Raising a lower bound one operator at a time: 4 electrons in 4 orbitals of V(CO)F with its C–O bond stretched to 2.15 Å

V(CO)F, linear at the metal, with its C–O bond stretched from 1.15 to 2.15 Å. It lies along z. We keep 4 electrons in 4 localized ROHF/def2-SVP orbitals of the triplet, and freeze the other 42. Filled in the mean field: 1 = σ(C–O). Half filled: 2 = dδ(V), 3 = dyz(V). Empty: 4 = σ*(C–O).

Let a_p and b_p remove an up and a down electron from orbital p, and E_pq = a_p†a_q + b_p†b_q. Then H = Σ h_pq E_pq + ½ Σ (pq|rs) (E_pq E_rs − δ_qr E_ps) is defined by these rounded integrals, with h_pq = h_qp and (pq|rs) = (qp|rs) = (rs|pq). Any others are set to zero. That can drop small repulsion integrals, apart from their mean field, which we add to h. With that and the rounding, this H is only a model of the active space. Energies are in millihartree.
h11 = −1513, h22 = −1813, h33 = −1816, h44 = −746, h12 = −1, h14 = −168, h24 = 2
(11|11) = 486, (11|22) = 288, (11|33) = 310, (11|44) = 360, (22|22) = 757, (22|33) = 678, (22|44) = 151, (33|33) = 716, (33|44) = 159, (44|44) = 697
(12|12) = 2, (13|13) = 8, (14|14) = 90, (23|23) = 29
(11|14) = 70, (22|14) = 46, (22|24) = −2, (33|14) = 52, (33|24) = −2, (44|14) = −121, (44|24) = 2
(13|23) = 5

E₀ is the lowest energy of this finite-basis H for 4 electrons with total spin 1. ⟨H⟩ is linear in the moments γ_pq = ⟨E_pq⟩ and Γ(pq|rs) = ⟨E_pq E_rs⟩ − δ_qr γ_ps, the spin-free one- and two-electron reduced density matrices (RDMs). As H is real, we can take the state to be real, with γ_pq = γ_qp and Γ(pq|rs) = Γ(rs|pq) = Γ(qp|sr). Minimizing ⟨H⟩ over all values of the moments that meet a chosen set of necessary conditions is a semidefinite program, and gives a lower bound (the variational 2-RDM method, or bootstrap).

Our operators are the excitations E_pq, the triplet excitations M_pq = √6 b_p†a_q, the singlet pairs S_pq = b_q a_p + b_p a_q, the triplet pairs T_pq = √6 a_q a_p, the hole pairs S† and T†, and c_p = √2 a_p and c†. The square roots only clear fractions. Averaging a state over all directions of its spin leaves γ and Γ unchanged, so we always do so, for trial states too. Then γ and Γ determine the averages of our operators' products. Normal ordering gives
⟨E_pq†E_rs⟩ = δ_pr γ_qs + Γ(qp|rs)
⟨M_pq†M_rs⟩ = 3δ_pr γ_qs − Γ(qp|rs) − 2Γ(qs|rp)
⟨S_pq†S_rs⟩ = Γ(pr|qs) + Γ(ps|qr)
⟨T_pq†T_rs⟩ = Γ(pr|qs) − Γ(ps|qr)
For holes, add 2δ_pq w_rs + 2δ_rs w_pq − δ_ps w_rq − δ_rq w_ps to each Γ(pq|rs), where w = δ − γ.

The N-representability conditions that we impose are:
- Sum rules, two for the number of electrons and one for the total spin: R = Σ γ_pp − 4, R_pq = Σ_r Γ(pq|rr) − 3γ_pq and V = Σ Γ(pq|qp) + 4 are zero.
- Box bounds: 0 ≤ γ_pp ≤ 2, 0 ≤ Γ(pp|qq) ≤ 4, and any other γ is within ±1 and Γ within ±2.
- ⟨A†A⟩ ≥ 0 for each single operator A above.
- The square O†O has ⟨O†O⟩ ≥ 0 for every real combination O of the operators in a chosen basis, so that their moment matrix ⟨A†B⟩ is positive semidefinite. It has a block for each type of operator, and the constant 1 counts as type E. Complete blocks give the P (S, T), Q (S†, T†) and G (E, M) conditions.

This H is small enough to diagonalize, so we do that first. To make a trial state, we take the main kets of the exact lowest state, and optimize and round their amplitudes. This trial state, which we don't normalize, gives an upper bound. In its kets, pq creates the singlet pair a_p†b_q† + a_q†b_p†, pp creates a_p†b_p†, and a lone p creates a_p†.
ψ = 100|11 2 3⟩ − 9|44 2 3⟩ − 4|14 2 3⟩
Its energy is U ≈ −4341.878, and its correlation energy, counted from its first ket, is 7.9. The orbitals hold 1.98, 1.00, 1.00 and 0.02 electrons. By the gap we mean U minus the lower bound, and by a gain or loss a rise or fall of the lower bound. We also solve with complete blocks beforehand, and use that bound and E₀ to judge our progress and decide when to stop.

We start with the operators that come nearest to annihilating ψ, those whose ⟨A†A⟩ in ψ is under 0.3 times its average over all states with this number and spin:
Block E: E12, E13, E14, E23, E24, E32, E34, E44
Block M: M11, M12, M13, M14, M24, M34, M44
Block S: all but S11, S12 and S13
Block S†: all but S24†, S34† and S44†
Block T: T14, T24, T34
Block T†: T12†, T13†, T14†
Block c: c4
Block c†: c1†
The bound is then −4750.

At each step we look for single operators or small groups that would rule out the current minimizer, and shortlist them, mainly by cheap estimates that use ψ. We try each candidate by solving again, and keep the one that raises the bound most per operator. Those that we show or work through are picked afterwards: the winner, and a sample that favours large gains and violations. Choices are made before rounding, and ties or very near ties are broken arbitrarily. Gains, losses and computed bounds follow from the rounded gaps, so a very small gain or loss shows as zero. Moments, matrix entries, weights and other diagnostics are each rounded from unrounded values, so they can disagree in the last digits, or show as zero when small. Numbers are computed in floating point unless they are called proved. Proved bounds are rounded outwards, and the windows between them come from the printed numbers, as do percentages. By the minimizer we mean the optimal moments, taken near their analytic centre if they aren't unique.

The dual solution is a certificate: it writes ⟨H⟩ as the bound plus nonnegative terms, such as weighted squares. A term's slack is its value in ψ, so the slacks add up to the gap and show where the bound, or ψ, falls short. In a tight certificate, an operator's square can therefore have a large weight only if the operator nearly annihilates ψ. A certificate's split into squares isn't unique, so squares that we quote in different places can come from different splits.

Step 1. The gap is 408. We try 34 candidates, and show 9.
(a) The minimizer has Γ(14|22) = 2 (−0.07 in ψ; coefficient 92 in ⟨H⟩, counting every term with this moment), γ11 = 1.00 (1.98 in ψ), γ14 = 0.00, γ44 = 1.00, Γ(11|22) = 2.00, Γ(12|21) = −1.00, Γ(12|24) = 0, Γ(22|44) = 1.00 and Γ(24|42) = 0.99. For O = M21 + M24,
⟨O†O⟩ = [3γ11 − 2Γ(11|22) − Γ(12|21)] + [3γ44 − 2Γ(22|44) − Γ(24|42)] + 2[3γ14 − Γ(12|24) − 2Γ(14|22)] = 0.00 + 0.01 − 8.00 = −7.99, against 2.8 in ψ.
Adding M21 would constrain Γ(14|22), whose box-bound term has slack 12. It gains 10.
(b) The minimizer has Γ(14|14) = −2 (−0.18 in ψ; coefficient 90 in ⟨H⟩), Γ(11|11) = 0.00 (1.98 in ψ) and Γ(44|44) = 0.00. For O = S11† + S44†,
⟨O†O⟩ = [4 − 4γ11 + 2Γ(11|11)] + [4 − 4γ44 + 2Γ(44|44)] + 4Γ(14|14) = 0.00 + 0.00 − 8.00 = −8.00, against 3.3 in ψ.
Adding S44† would constrain Γ(14|14), whose box-bound term has slack 164. It gains 180.
Gains from other candidates: E21 and E22 → 14; E31 → 2; E41 → 90; M31 → 8; M33 → 2; M41 → 91; S11 → 180.
We keep S44†, which puts a singlet pair into σ*(C–O).

Step 2. The gap is 227.5. We try 28 candidates, and show 12.
(a) The minimizer has Γ(22|33) = 0 (1.00 in ψ), Γ(23|32) = 0 (−1.00 in ψ; coefficient 29 in ⟨H⟩), Γ(12|33) = 1.04 (0.00 in ψ; coefficient 0 in ⟨H⟩), Γ(11|33) = 1.00, Γ(13|31) = −1.00 and Γ(13|32) = −0.04. For O = T23 − 0.4 T13,
⟨O†O⟩ = [Γ(22|33) − Γ(23|32)] + 0.16[Γ(11|33) − Γ(13|31)] − 0.8[Γ(12|33) − Γ(13|32)] = 0.00 + 0.32 − 0.86 = −0.54, against 2.5 in ψ.
Adding T13 and T23 gains 2.1, though neither helps alone.
(b) The minimizer has Γ(33|44) = 2.00 (0.02 in ψ), Γ(14|33) = −2 (−0.07 in ψ; coefficient 104 in ⟨H⟩), γ33 = 1, γ44 = 1.00, Γ(14|41) = 0.00, Γ(14|44) = 0.00, Γ(33|33) = 0.00 and Γ(44|44) = 0.00. For O = E33 + 0.7 E14 − 0.7 E44,
⟨O†O⟩ = [γ33 + Γ(33|33)] + 0.49[γ44 + Γ(14|41)] + 0.49[γ44 + Γ(44|44)] + 1.4Γ(14|33) − 1.4Γ(33|44) − 0.98Γ(14|44) = 1.00 + 0.49 + 0.49 − 2.80 − 2.80 + 0.00 = −3.62, against 0.89 in ψ.
Adding E33 gains 39.5.
(c) The minimizer has Γ(14|22) = 2 (−0.07 in ψ; coefficient 92 in ⟨H⟩), γ11 = 1.00 (1.98 in ψ), γ14 = 0.00, Γ(11|22) = 2.00, Γ(12|21) = −1.00, Γ(12|24) = 0, Γ(22|44) = 1.00 and Γ(24|42) = 0.99. For O = M21 + M24,
⟨O†O⟩ = [3γ11 − 2Γ(11|22) − Γ(12|21)] + [3γ44 − 2Γ(22|44) − Γ(24|42)] + 2[3γ14 − Γ(12|24) − 2Γ(14|22)] = 0.00 + 0.01 − 8.00 = −7.99, against 2.8 in ψ.
Adding M21 gains 13.9.
Gains from other candidates: E21 and E22 → 25.0; E21, E22 and E41 → 25.5; E31 → 1.7; M22 → 1.9; M42 → 12.0; S12 → 2.0; S13 → 2.0; S34† → 0.0; T24† → 2.0.
We keep E33, which counts the electrons in dyz(V). The new certificate has E33 in the square of E44 − E33 − 0.09 E14 + …, with weight 68.

In tables, O combines the new operators, and perhaps some already in the basis, so that its square has a negative average at the minimizer.

Step 3. The gap is 188.0. We try 26 candidates, and show 6.
Terms with most slack, taking at most one from each block: the square of T23† with weight 54 has 109; the square of E44 − E33 − 0.09 E14 + … with weight 68 has 67.
The off-diagonal moments that lower the minimizer's energy most, relative to ψ, are γ14 = 0.00 (−0.07 in ψ; coefficient −336 in ⟨H⟩).
The minimizer has Γ(22|44) = 1.99 (0.02 in ψ), γ22 = 1, γ44 = 1.00, Γ(22|22) = 0.00 and Γ(44|44) = 0.00. For O = E22 − E44,
⟨O†O⟩ = [γ22 + Γ(22|22)] + [γ44 + Γ(44|44)] − 2Γ(22|44) = 1.00 + 1.00 − 3.98 = −1.98, against 1.0 in ψ.
Adding E22 gains 108.8.
Other candidates:
add | O | ⟨O†O⟩ | in ψ | gain
E11 | E11 − E33 | −2.0 | 1.0 | 81.0
E11, E22 | E22 − 0.9 E44 − 0.4 E11 | −2.4 | 0.04 | 183.1
M33 | M24 + 0.6 M33 + 0.5 M44 | −0.11 | 1.1 | 0.0
S12 | S22 + 0.9 S12 | −0.14 | 0.80 | 0.1
T23 | T23 − 0.9 T34 | −0.14 | 2.0 | 0.0
We keep E22, which counts the electrons in dδ(V). The new certificate has E22 in the square of E44 − 0.35 E22 − 0.31 E33 + 0.03 E14 + …, with weight 140.

Step 4. The gap is 79.2. We try 21 candidates, and show 9.
Terms with most slack: the square of E44 − 0.35 E33 − 0.31 E22 − 0.03 E14 + … with weight 160 has 72.
(a) The minimizer has Γ(33|44) = 0.55 (0.02 in ψ), Γ(22|44) = 0.55 (0.02 in ψ), Γ(22|33) = 0.65 (1.00 in ψ), γ22 = 1, γ33 = 1, γ44 = 0.37, Γ(22|22) = 0.00, Γ(33|33) = 0.01 and Γ(44|44) = 0.00. For O = E22 + E33 − E44 − 1.3,
⟨O†O⟩ = [γ22 + Γ(22|22)] + [γ33 + Γ(33|33)] + [γ44 + Γ(44|44)] + 1.69 + 2Γ(22|33) − 2Γ(22|44) − 2.6γ22 − 2Γ(33|44) − 2.6γ33 + 2.6γ44 = 4.07 (diagonal) − 5.14 (cross terms) = −1.07, against 0.50 in ψ.
Adding the constant gains 74.3.
(b) The minimizer has γ11 = 1.63, Γ(11|11) = 1.31, Γ(11|22) = 1.80 and Γ(11|44) = 0.00. For O = E22 − 0.7 E44 − 0.5 E11,
⟨O†O⟩ = [γ22 + Γ(22|22)] + 0.49[γ44 + Γ(44|44)] + 0.25[γ11 + Γ(11|11)] − 1.4Γ(22|44) − Γ(11|22) + 0.7Γ(11|44) = 1.00 + 0.18 + 0.74 − 0.77 − 1.80 + 0.00 = −0.65, against 0.001 in ψ.
Adding E11 gains 74.3.
Gains from other candidates: E41 → 0.5; M21 → 0.0; M21 and M41 → 0.0; M31 → 0.0; M41 → 0.0; S11 → 4.1; S12 → 0.1.
We keep the constant.

Step 5. The gap is 4.88. We try 16 candidates, and show 8.
Slack in each block or other part of the certificate, leaving out any that rounds to zero: single operators 0.05, E 2.59, M 0.25, S 0.33, S† 1.66.
Terms with most slack: the square of E22 + 0.99 E33 − 0.71 E44 − 1.99 + … with weight 136 has 2.3; the square of S11† + 0.14 S44† + … with weight 161 has 1.6.
(a) The minimizer has Γ(14|14) = −0.27 (−0.18 in ψ; coefficient 90 in ⟨H⟩), Γ(44|44) = 0.003 (0.016 in ψ) and Γ(11|11) = 1.96. For O = S44 + 0.1 S11,
⟨O†O⟩ = 2Γ(44|44) + 0.02Γ(11|11) + 0.4Γ(14|14) = 0.006 + 0.039 − 0.108 = −0.063, against 0.0004 in ψ.
Adding S11 gains 4.52.
(b) The minimizer has Γ(14|14) = −0.273 (−0.18 in ψ; coefficient 90 in ⟨H⟩), γ11 = 1.96, γ44 = 0.023 and Γ(14|41) = 0.002. For O = E14 + 0.14 E41,
⟨O†O⟩ = [γ44 + Γ(14|41)] + 0.0196[γ11 + Γ(14|41)] + 0.28Γ(14|14) = 0.0250 + 0.0385 − 0.0764 = −0.0129, against 0.011 in ψ.
Adding E41 gains 0.92.
(c) The minimizer has Γ(12|22) = 0.18 (0.00 in ψ; coefficient 0 in ⟨H⟩), Γ(11|22) = 1.96, Γ(12|21) = −0.97 and Γ(22|22) = 0.004. For O = S22 − 0.3 S12,
⟨O†O⟩ = 2Γ(22|22) + 0.09[Γ(11|22) + Γ(12|21)] − 1.2Γ(12|22) = 0.008 + 0.089 − 0.216 = −0.119, against 0.089 in ψ.
Adding S12 gains 0.21. The new minimizer satisfies this square mainly by moving Γ(12|22) from 0.18 to 0.05.
Gains from other candidates: M21 → 0.25; M22 → 0.05; M41 → 2.75; S24† → 0.06; T23† → 0.11.
We keep S11, which takes a singlet pair from σ(C–O). To see why S44 and S11 go together, note that S44|44 2 3⟩ = S11|11 2 3⟩. These kets have amplitudes −9 and 100 in ψ, so they cancel in S44 + 0.09 S11. Its square averages to 0 in ψ, against 0.032 for S44 alone. The new certificate has S11 in the square of S44 + 0.09 S11 − 0.04 S14, with weight 238, and its cross terms with S11 supply 84 of the coefficient 90 of Γ(14|14) in ⟨H⟩.

Step 6. The gap is 0.358. We try 16 candidates, and show 11.
(a) The minimizer has γ12 = 0.17 (0.00 in ψ; coefficient −2 in ⟨H⟩). For A = S14† and B = S24†,
⟨A†A⟩ = 2 − γ11 − γ44 + Γ(11|44) + Γ(14|41) = 0.005
⟨A†B⟩ = −γ12 + Γ(12|44) + Γ(14|42) = −0.167, ⟨B†B⟩ = 2 − γ22 − γ44 + Γ(22|44) + Γ(24|42) = 0.98
So O = A + 0.2B has ⟨O†O⟩ = −0.023, against 0.046 in ψ.
Adding S24† gains 0.236.
(b) The minimizer has γ12 = 0.17 (0.00 in ψ; coefficient −2 in ⟨H⟩). For A = T14† and B = T24†,
⟨A†A⟩ = 6 − 3γ11 − 3γ44 + Γ(11|44) − Γ(14|41) = 0
⟨A†B⟩ = −3γ12 + Γ(12|44) − Γ(14|42) = −0.50, ⟨B†B⟩ = 6 − 3γ22 − 3γ44 + Γ(22|44) − Γ(24|42) = 2.98
So O = A + 0.2B has ⟨O†O⟩ = −0.081, against 0.12 in ψ.
Adding T24† gains 0.237.
(c) The minimizer has Γ(12|22) = 0.167 (0.00 in ψ; coefficient 0 in ⟨H⟩), γ11 = 1.98, γ12 = 0.167, γ22 = 1, Γ(12|21) = −0.96 and Γ(22|22) = 0. For O = E22 − 0.2 E21 − 1,
⟨O†O⟩ = [γ22 + Γ(22|22)] + 0.04[γ11 + Γ(12|21)] + 1 − 0.4[γ12 + Γ(12|22)] − 2γ22 + 0.4γ12 = 1.000 + 0.041 + 1.000 − 0.134 − 2.000 + 0.067 = −0.026, against 0.040 in ψ.
Adding E21 gains 0.238.
Gains from other candidates: E31 → 0.199; E41 → 0.212; M21 → 0.232; M33 → 0.025; S12 → 0.201; S13 → 0.205; T23† → 0.034; c2† → 0.028.
We keep E21, which moves an electron from σ(C–O) to dδ(V). The new certificate has E21 in the square of E22 + 0.84 E33 − 0.004 E21 − 1.84 + …, with weight 245.

With 6 operators added, the bound is −4341.998 and the gap is 0.120. We stop here, because little is left to gain in this way.

Gains from completing one block: E → 0.010; M → 0.017; S → 0.001; S† → 0.003; T → 0.001; T† → 0.001.
Completing every block, which gives all of P, Q and G, would leave a gap of 0.090. Adding the T1 and T2 conditions as well, ⟨O†O + OO†⟩ ≥ 0 for every cubic O, would leave 0.014.

To see which of the first 5 choices still matter, we take each out of the final basis in turn:
operators | gain when added | loss if removed now
S44† | 180 | 0.023
E33 | 39.5 | 201.6
E22 | 108.8 | 187.6
1 | 74.3 | 74.6
S11 | 4.52 | 4.48

Every eigenstate is also stationary, with ⟨[H, E_pq]⟩ = 0, which is linear in the same moments.
This is what the most violated of these conditions would have gained at step 1, where the gap was 408 and our choice gained 180:
condition | value at the minimizer | gain
⟨[H, E12]⟩ = 0 | −347 | 1
⟨[H, E14]⟩ = 0 | −402 | 9
⟨[H, E24]⟩ = 0 | 10 | 0
Imposing them for all p and q gains 10 at that step, 0.000 with the final basis, and 0.000 with complete blocks.

For a proof in whole numbers, we take the conditions that we chose, and leave out operators or split blocks wherever that loses little. We then search for whole numbers near their sum-of-squares certificate for 400⟨H⟩, by lattice reduction and simulated annealing, having found nothing good enough for 100⟨H⟩. Each Gram matrix Z below is given by its lower triangle. It is positive semidefinite, since in Gaussian elimination every pivot is positive, and so Σ Z_AB ⟨A†B⟩ ≥ 0.

1: 367194
E22: −189754 102313
E33: −177414 87348 90135
E14: 1734 −2056 344 340
E12: 1906 −509 −1403 −146 326
E44: −826 1137 −324 −200 109 127
E21: 659 −395 −263 18 0 −10 2
Pivots: 367194, 4254, 0.51, 15, 203, 2.2, 0.05

M44: 26463
M14: 11320 4848
M24: −534 −235 22
Pivots: 26463, 5.7, 3.6

S44: 99893
S14: −17393 42713
S11: 8245 34 735
S33: −36 −934 −42 459
S24: −1 −235 −9 0 22
Pivots: 99893, 39685, 0.05, 84, 13

S11†: 10216
S14†: 3738 7291
S22†: 200 0 4765
S33†: 842 934 2900 2866
S12†: 167 473 619 1000 486
S44†: 755 45 0 36 0 65
Pivots: 10216, 5923, 4760, 974, 45, 0.01

S23†: 11600
S13†: 2000 3200
Pivots: 11600, 2855

T14†: 9496
T12†: 327 14
Pivots: 9496, 2.7

Sum rules: −298937 R + 75298 R11 − 668 R12 + 40912 R14 + 39402 R22 − 1600 R24 + 45502 R33 + 18746 R44
Subtract the averages of all these from 400⟨H⟩. For example, these coefficients of 400⟨H⟩ split as follows:
γ14: −134400 = 3468 (E) − 15132 (S†) − 122736 (sum rules)
Γ(11|14): 56000 = 136 (S) + 14952 (S†) + 40912 (sum rules)
Γ(13|31): 3200 = 3200 (S†)
Γ(14|14): 36000 = 32980 (S) + 3020 (S†)
Γ(14|22): 36800 = −4112 (E) + 40912 (sum rules)
Γ(14|33): 41600 = 688 (E) + 40912 (sum rules)
Γ(23|32): 11600 = 11600 (S†)
The remainder is −1736804 + 152Γ(11|44) + 155Γ(22|22) + 913Γ(33|33), which by the box bounds is at least −1736804.
So E₀ ≥ −1736804/400. The computed bound was −4341.998, so this shorter proof gives up 0.012.

With the trial state, we have proved −4342.010 ≤ E₀ ≤ −4341.877, a window of 0.133, or 1.7% of ψ's correlation energy. Our earlier diagonalization gave E₀ ≈ −4341.892, so the lower bound is off by 0.118 and the upper by 0.015.